Testing the largest local energy for a quadratic-plus-quartic potential in four dimensions

(a) A particle in four dimensions has H = −∇² + V with V = r⁴ − 9r² (ħ²/2m = 1). E₀ is its lowest energy with angular momentum ℓ = 3. Writing ψ = r³Yf(r), with Y a spherical harmonic, makes f a radial function in 10 dimensions, with ∇²f = f″ + 9f′/r and weight r⁹. Let φ > 0 stand for f and have −φ′/φ = W, where W = −r² − 3r/2. Prove or refute the claim E₀ ≤ sup Hφ/φ.
(b) As in (a), with V = 4r⁴ − 9r² and W = r/2 − 4r².
(c) As in (a), with V = 9r⁴ − 9r² and W = 2r − 4r².

Bounds are rounded outwards (lower ones down, upper ones up). Gaps and percentages come from the rounded numbers as printed.

(a) The local energy is U = Hφ/φ = V + div W − W², where div W = W′ + 9W/r. Here
  div W = −11r − 15 and W² = r⁴ + 3r³ + 9r²/4
  U = −3r³ − 45r²/4 − 11r − 15
  −15 − U = 3r³ + 45r²/4 + 11r ≥ 0
so sup U ≤ −15. That would bound E₀ if φ were a trial state, but it is not normalizable.

The other half of Barta's inequality, E₀ ≥ inf U, holds for any other W too, and needs no decay. With W = ar², U = (1 − a²)r⁴ − 9r² + 11ar, and inf U is largest near a = 0.480. For W = 2r²/5,
  div W = 22r/5 and W² = 4r⁴/25
  U = 21r⁴/25 − 9r² + 22r/5
  U + 43/3 = 21r⁴/25 − 9r² + 22r/5 + 43/3 = r(r − 13/6)²(21r/25 + 91/25) + (283/100)(r − 9/4)² + 17r/360 + 31/4800 ≥ 0
so E₀ ≥ −43/3 > −14.34. That exceeds −15, so the claim is false.

Upper bound. Take f = χ = r⁷ e^(−5r²/4), so that f′/χ = 7/r − 5r/2. Averaging over the normalized χ², ⟨rⁿ⁺²⟩/⟨rⁿ⟩ = (n + 24)/5, so ⟨1/r²⟩ = 5/22, ⟨r²⟩ = 24/5 and ⟨r⁴⟩ = 624/25. Then
  kinetic = ⟨25r²/4 − 35 + 49/r²⟩ = 30 − 35 + 245/22 = 135/22
  potential = ⟨r⁴ − 9r²⟩ = 624/25 − 216/5 = −456/25
and E₀ ≤ 135/22 − 456/25 = −6657/550 < −12.10.

So −14.34 ≤ E₀ ≤ −12.10, a gap of 28% of the height above the bottom of the well (8.06). Numerically (uncertified) E₀ ≈ −12.194. On the same scale the lower bound misses it by 27%, and the upper by 1.2%.

(b) Here
  div W = 5 − 44r and W² = 16r⁴ − 4r³ + r²/4
  U = −12r⁴ + 4r³ − 37r²/4 − 44r + 5
  5 − U = 12r⁴ − 4r³ + 37r²/4 + 44r = 12r²(r − 1/6)² + 107r²/12 + 44r ≥ 0
so sup U ≤ 5. That would bound E₀ if φ were a trial state, but it is not normalizable.

With W = ar, U = 4r⁴ − (a² + 9)r² + 10a, and inf U is largest near a = 2.57. For W = 3r,
  div W = 30 and W² = 9r²
  U = 4r⁴ − 18r² + 30
  U − 39/4 = 4r⁴ − 18r² + 81/4 = 4(r² − 9/4)² ≥ 0
so E₀ ≥ 39/4 = 9.75. That exceeds 5, so the claim is false.

Upper bound. Take f = χ = r² e^(−2r²), so that f′/χ = 2/r − 4r. Averaging over the normalized χ², ⟨rⁿ⁺²⟩/⟨rⁿ⟩ = (n + 14)/8, so ⟨1/r²⟩ = 2/3, ⟨r²⟩ = 7/4 and ⟨r⁴⟩ = 7/2. Then
  kinetic = ⟨16r² − 16 + 4/r²⟩ = 28 − 16 + 8/3 = 44/3
  potential = ⟨4r⁴ − 9r²⟩ = 14 − 63/4 = −7/4
and E₀ ≤ 44/3 − 7/4 = 155/12 < 12.92.

So 9.75 ≤ E₀ ≤ 12.92, a gap of 18% of the height above the bottom of the well (17.9). Numerically (uncertified) E₀ ≈ 12.791. On the same scale the lower bound misses it by 17%, and the upper by 0.72%.

(c) Here
  div W = 20 − 44r and W² = 16r⁴ − 16r³ + 4r²
  U = −7r⁴ + 16r³ − 13r² − 44r + 20
  20 − U = 7r⁴ − 16r³ + 13r² + 44r = 7r²(r − 8/7)² + 27r²/7 + 44r ≥ 0
so sup U ≤ 20. That would bound E₀ if φ were a trial state, but it is not normalizable.

With W = ar, U = 9r⁴ − (a² + 9)r² + 10a, and inf U is largest near a = 3.82. For W = 4r,
  div W = 40 and W² = 16r²
  U = 9r⁴ − 25r² + 40
  U − 181/8 = 9r⁴ − 25r² + 139/8 = 9(r² − 25/18)² + 1/72 ≥ 0
so E₀ ≥ 181/8 > 22.62. That exceeds 20, so the claim is false.

Upper bound. Take f = χ = r e^(−5r²/2), so that f′/χ = 1/r − 5r. Averaging over the normalized χ², ⟨rⁿ⁺²⟩/⟨rⁿ⟩ = (n + 12)/10, so ⟨1/r²⟩ = 1, ⟨r²⟩ = 6/5 and ⟨r⁴⟩ = 42/25. Then
  kinetic = ⟨25r² − 10 + 1/r²⟩ = 30 − 10 + 1 = 21
  potential = ⟨9r⁴ − 9r²⟩ = 378/25 − 54/5 = 108/25
and E₀ ≤ 21 + 108/25 = 633/25 = 25.32.

So 22.62 ≤ E₀ ≤ 25.32, a gap of 9.8% of the height above the bottom of the well (27.5). Numerically (uncertified) E₀ ≈ 25.224. On the same scale the lower bound misses it by 9.5%, and the upper by 0.35%.